The Jordan–Wigner solution of the XY model in a field on an open chain of six sites

Each site has a spin ½ with Pauli matrices X, Y, Z, and a string is a product of these. Enclose the lowest eigenvalue E₀ of
  (a) H = −X₁X₂ − X₂X₃ − X₃X₄ − X₄X₅ − X₅X₆ + Y₁Y₂ + Y₂Y₃ + Y₃Y₄ + Y₄Y₅ + Y₅Y₆ − Z₁ − Z₂ − Z₃ − Z₄ − Z₅ − Z₆
  (b) H = −2X₁X₂ − 2X₂X₃ − 2X₃X₄ − 2X₄X₅ − 2X₅X₆ + 2Y₁Y₂ + 2Y₂Y₃ + 2Y₃Y₄ + 2Y₄Y₅ + 2Y₅Y₆ − Z₁ − Z₂ − Z₃ − Z₄ − Z₅ − Z₆
  (c) H = X₁X₂ − X₂X₃ + X₃X₄ − X₄X₅ + X₅X₆ − Y₁Y₂ − Y₂Y₃ − Y₃Y₄ − Y₄Y₅ − Y₅Y₆ − Z₁ − Z₂ − Z₃ − Z₄ − Z₅ − Z₆

Bounds, including intermediate ones, are rounded outwards (lower ones down, upper ones up). Percentages come from the rounded numbers as printed.

(a) Let aⱼ = Z₁⋯Zⱼ₋₁Xⱼ and bⱼ = Z₁⋯Zⱼ₋₁Yⱼ, which all anticommute and square to 1. Then X₁X₂ = ia₂b₁, X₂X₃ = ia₃b₂, X₃X₄ = ia₄b₃, X₄X₅ = ia₅b₄, X₅X₆ = ia₆b₅, Y₁Y₂ = ia₁b₂, Y₂Y₃ = ia₂b₃, Y₃Y₄ = ia₃b₄, Y₄Y₅ = ia₄b₅, Y₅Y₆ = ia₅b₆, Z₁ = −ia₁b₁, Z₂ = −ia₂b₂, Z₃ = −ia₃b₃, Z₄ = −ia₄b₄, Z₅ = −ia₅b₅, Z₆ = −ia₆b₆. So H = Σ Mⱼₖ iaⱼbₖ. Rotating the a's and the b's separately makes M diagonal, so the levels are Σ ±ε over its singular values ε.

Here M = [[1, 1, 0, 0, 0, 0], [−1, 1, 1, 0, 0, 0], [0, −1, 1, 1, 0, 0], [0, 0, −1, 1, 1, 0], [0, 0, 0, −1, 1, 1], [0, 0, 0, 0, −1, 1]] and MMᵀ = [[2, 0, −1, 0, 0, 0], [0, 3, 0, −1, 0, 0], [−1, 0, 3, 0, −1, 0], [0, −1, 0, 3, 0, −1], [0, 0, −1, 0, 3, 0], [0, 0, 0, −1, 0, 2]], with characteristic polynomial x⁶ − 16x⁵ + 102x⁴ − 330x³ + 569x² − 494x + 169 = (x³ − 8x² + 19x − 13)². Its roots x = ε² give
  1.09 < ε < 1.1, twice, where x³ − 8x² + 19x − 13 goes from about −0.042 to 0.049
  1.59 < ε < 1.6, twice, where it goes from about 0.061 to −0.012
  2.06 < ε < 2.07, twice, where it goes from about −0.017 to 0.20
The lowest level is at least −1.1 − 1.1 − 1.6 − 1.6 − 2.07 − 2.07 = −9.54 and at most −9.480.

So −9.540 ≤ E₀ ≤ −9.480, and the gap 2ε to the next level is at least 2.18. The term-by-term bound, −16, is 68% deeper than this lower bound.

(b) Here M = [[1, 2, 0, 0, 0, 0], [−2, 1, 2, 0, 0, 0], [0, −2, 1, 2, 0, 0], [0, 0, −2, 1, 2, 0], [0, 0, 0, −2, 1, 2], [0, 0, 0, 0, −2, 1]] and MMᵀ = [[5, 0, −4, 0, 0, 0], [0, 9, 0, −4, 0, 0], [−4, 0, 9, 0, −4, 0], [0, −4, 0, 9, 0, −4], [0, 0, −4, 0, 9, 0], [0, 0, 0, −4, 0, 5]], with characteristic polynomial x⁶ − 46x⁵ + 807x⁴ − 6756x³ + 27647x² − 50318x + 32761 = (x³ − 23x² + 139x − 181)². Its roots x = ε² give
  1.33 < ε < 1.34, twice, where x³ − 23x² + 139x − 181 goes from about −1.6 to 0.22
  2.68 < ε < 2.69, twice, where it goes from about 1.4 to −0.60
  3.74 < ε < 3.75, twice, where it goes from about −0.026 to 6.3
The lowest level is at least −1.34 − 1.34 − 2.69 − 2.69 − 3.75 − 3.75 = −15.56 and at most −15.500.

So −15.560 ≤ E₀ ≤ −15.500, and the gap 2ε to the next level is at least 2.66. The term-by-term bound, −26, is 67% deeper than this lower bound.

(c) Here M = [[1, −1, 0, 0, 0, 0], [1, 1, −1, 0, 0, 0], [0, −1, 1, −1, 0, 0], [0, 0, 1, 1, −1, 0], [0, 0, 0, −1, 1, −1], [0, 0, 0, 0, 1, 1]] and MMᵀ = [[2, 0, 1, 0, 0, 0], [0, 3, −2, −1, 0, 0], [1, −2, 3, 0, 1, 0], [0, −1, 0, 3, −2, −1], [0, 0, 1, −2, 3, 0], [0, 0, 0, −1, 0, 2]], with characteristic polynomial x⁶ − 16x⁵ + 94x⁴ − 250x³ + 305x² − 150x + 25 = (x³ − 8x² + 15x − 5)². Its roots x = ε² give
  0.65 < ε < 0.66, twice, where x³ − 8x² + 15x − 5 goes from about −0.015 to 0.099
  1.47 < ε < 1.48, twice, where it goes from about 0.15 to −0.018
  2.32 < ε < 2.33, twice, where it goes from about −0.096 to 0.66
The lowest level is at least −0.66 − 0.66 − 1.48 − 1.48 − 2.33 − 2.33 = −8.94 and at most −8.880.

So −8.940 ≤ E₀ ≤ −8.880, and the gap 2ε to the next level is at least 1.3. The term-by-term bound, −16, is 79% deeper than this lower bound.